A trapped electron with 38 nuclei, in a field

An electron spin 1/2 has H = 200 Sᶻ + Σ A S·I (model values, MHz) with 6 × ³⁵Cl (I = 3/2, A = 5), 8 × ³⁹K (I = 3/2, A = 4) and 24 × ²³Na (I = 3/2, A = 2). Bound the lowest energy E at M = Sᶻ + Σ Iᶻ = −47/2, 1/2 and 57/2.

Bounds are rounded outwards (lower ones down, upper ones up), and the pieces' minima and the coefficients in Hψ/ψ are rounded down. Gains and percentages come from the printed bounds.

A star of bonds has no sign problem, so by Perron–Frobenius each group's total spin K is maximal in the lowest state, K = (9, 12, 36). Give each a piece A S·K + βSᶻ − μm, with m = Sᶻ + Kᶻ. These sum to H − μM if Σβ = 200 + 2μ, and then E ≥ μM + the sum of their minima. Their lower Breit–Rabi levels are −A/4 − μm − ½√(A²(K+½)² + 2Aβm + β²), or AK/2 ± β/2 − μm in the stretched states m = ±(K+½). With μ = 0, β = (90, 76, 34) gives E ≥ −68.344 − 62.782 − 53.682 = −184.808 at every M.

Barta's bound is E ≥ min Hψ/ψ for any ψ > 0, with the off-diagonal elements made negative. View a group as 2K qubits with n up, and take ψ = Π zⁿ. To the diagonal energy, flip-flops add −Σ|A|z(2K − n)/2 with the electron up, and −Σ|A|n/(2z) with it down.

M = −47/2. The basis state Sᶻ = −1/2, Kᶻ = (9, 4, −36) gives E ≤ −(200 + 5×9 + 4×4 − 2×36)/2 = −94.5. With μ = −1.4 the minima are:
  A = 5, β = 37, at m = 5/2: −1.25 + 3.5 − ½√(47.5² + 925 + 37²) ≥ −31.478
  A = 4, β = 52.2, at m = 1/2: −1 + 0.7 − ½√(50² + 208.8 + 52.2²) ≥ −37.157
  A = 2, β = 108, at m = −51/2: −0.5 − 35.7 − ½√(73² − 11016 + 108²) ≥ −74.856
So E ≥ −31.478 − 37.157 − 74.856 + 32.9 = −110.591. With z = (2.07, 1.59, 0.443), Hψ/ψ is at least:
  electron up, Σn = 33: −183.866 + 7.675n₁ + 5.18n₂ + 1.443n₃, least at (0, 0, 33): −136.247
  electron down, Σn = 34: −17.5 − 3.708n₁ − 3.258n₂ − 3.258n₃, least at (18, 16, 0): −136.372
So E ≥ −136.372 by Barta. Diagonalizing 869 states certifies [−108.4763, −108.4762], with ⟨Kᶻ⟩ ≈ (2.44, 0.69, −26.26).

M = 1/2. The basis state Sᶻ = −1/2, Kᶻ = (9, 12, −20) gives E ≤ −(200 + 5×9 + 4×12 − 2×20)/2 = −126.5. With μ = −1 the minima are:
  A = 5, β = 27, at m = 11/2: −1.25 + 5.5 − ½√(47.5² + 1485 + 27²) ≥ −29.180
  A = 4, β = 40, at m = 15/2: −1 + 7.5 − ½√(50² + 2400 + 40²) ≥ −33.812
  A = 2, β = 131, at m = −21/2: −0.5 − 10.5 − ½√(73² − 5502 + 131²) ≥ −76.170
So E ≥ −29.180 − 33.812 − 76.170 − 0.5 = −139.662. With z = (2.3, 2.3, 2.4), Hψ/ψ is at least:
  electron up, Σn = 57: −369.2 + 8.25n₁ + 6.6n₂ + 3.4n₃, least at (0, 0, 57): −175.4
  electron down, Σn = 58: −17.5 − 3.587n₁ − 2.87n₂ − 1.417n₃, least at (18, 24, 16): −173.618
So E ≥ −175.4 by Barta. Diagonalizing 950 states certifies [−137.3391, −137.3390], with ⟨Kᶻ⟩ ≈ (5.84, 6.59, −11.51).

M = 57/2. The basis state Sᶻ = −1/2, Kᶻ = (9, 12, 8) gives E ≤ −(200 + 5×9 + 4×12 + 2×8)/2 = −154.5. With μ = −0.8 the minima are:
  A = 5, β = 21.4, at m = 17/2: −1.25 + 6.8 − ½√(47.5² + 1819 + 21.4²) ≥ −28.115
  A = 4, β = 31, at m = 21/2: −1 + 8.4 − ½√(50² + 2604 + 31²) ≥ −31.540
  A = 2, β = 146, at m = 23/2: −0.5 + 9.2 − ½√(73² + 6716 + 146²) ≥ −82.625
So E ≥ −28.115 − 31.540 − 82.625 − 22.8 = −165.08. With z = (4, 5.2, 11), Hψ/ψ is at least:
  electron up, Σn = 85: −1204.1 + 12.5n₁ + 12.4n₂ + 12n₃, least at (0, 13, 72): −178.9
  electron down, Σn = 86: −17.5 − 3.125n₁ − 2.385n₂ − 1.091n₃, least at (18, 24, 44): −178.994
So E ≥ −178.994 by Barta. Diagonalizing 754 states certifies [−162.5482, −162.5481], with ⟨Kᶻ⟩ ≈ (7.71, 9.86, 11.40).

Each bound's distance from the upper end of E's enclosure, relative to that end's gain below the basis state. The last two bounds optimize a log ψ that is quadratic in the n's:
M | gain | pieces | Barta | quadratic, lower | quadratic, upper
−47/2 | 13.9762 | 15% | 200% | −108.70 (1.6%) | −108.4755 (<0.01%)
1/2 | 10.839 | 21% | 351% | −139.36 (19%) | −137.3364 (0.024%)
57/2 | 8.0481 | 31% | 204% | −164.83 (28%) | −162.5444 (0.046%)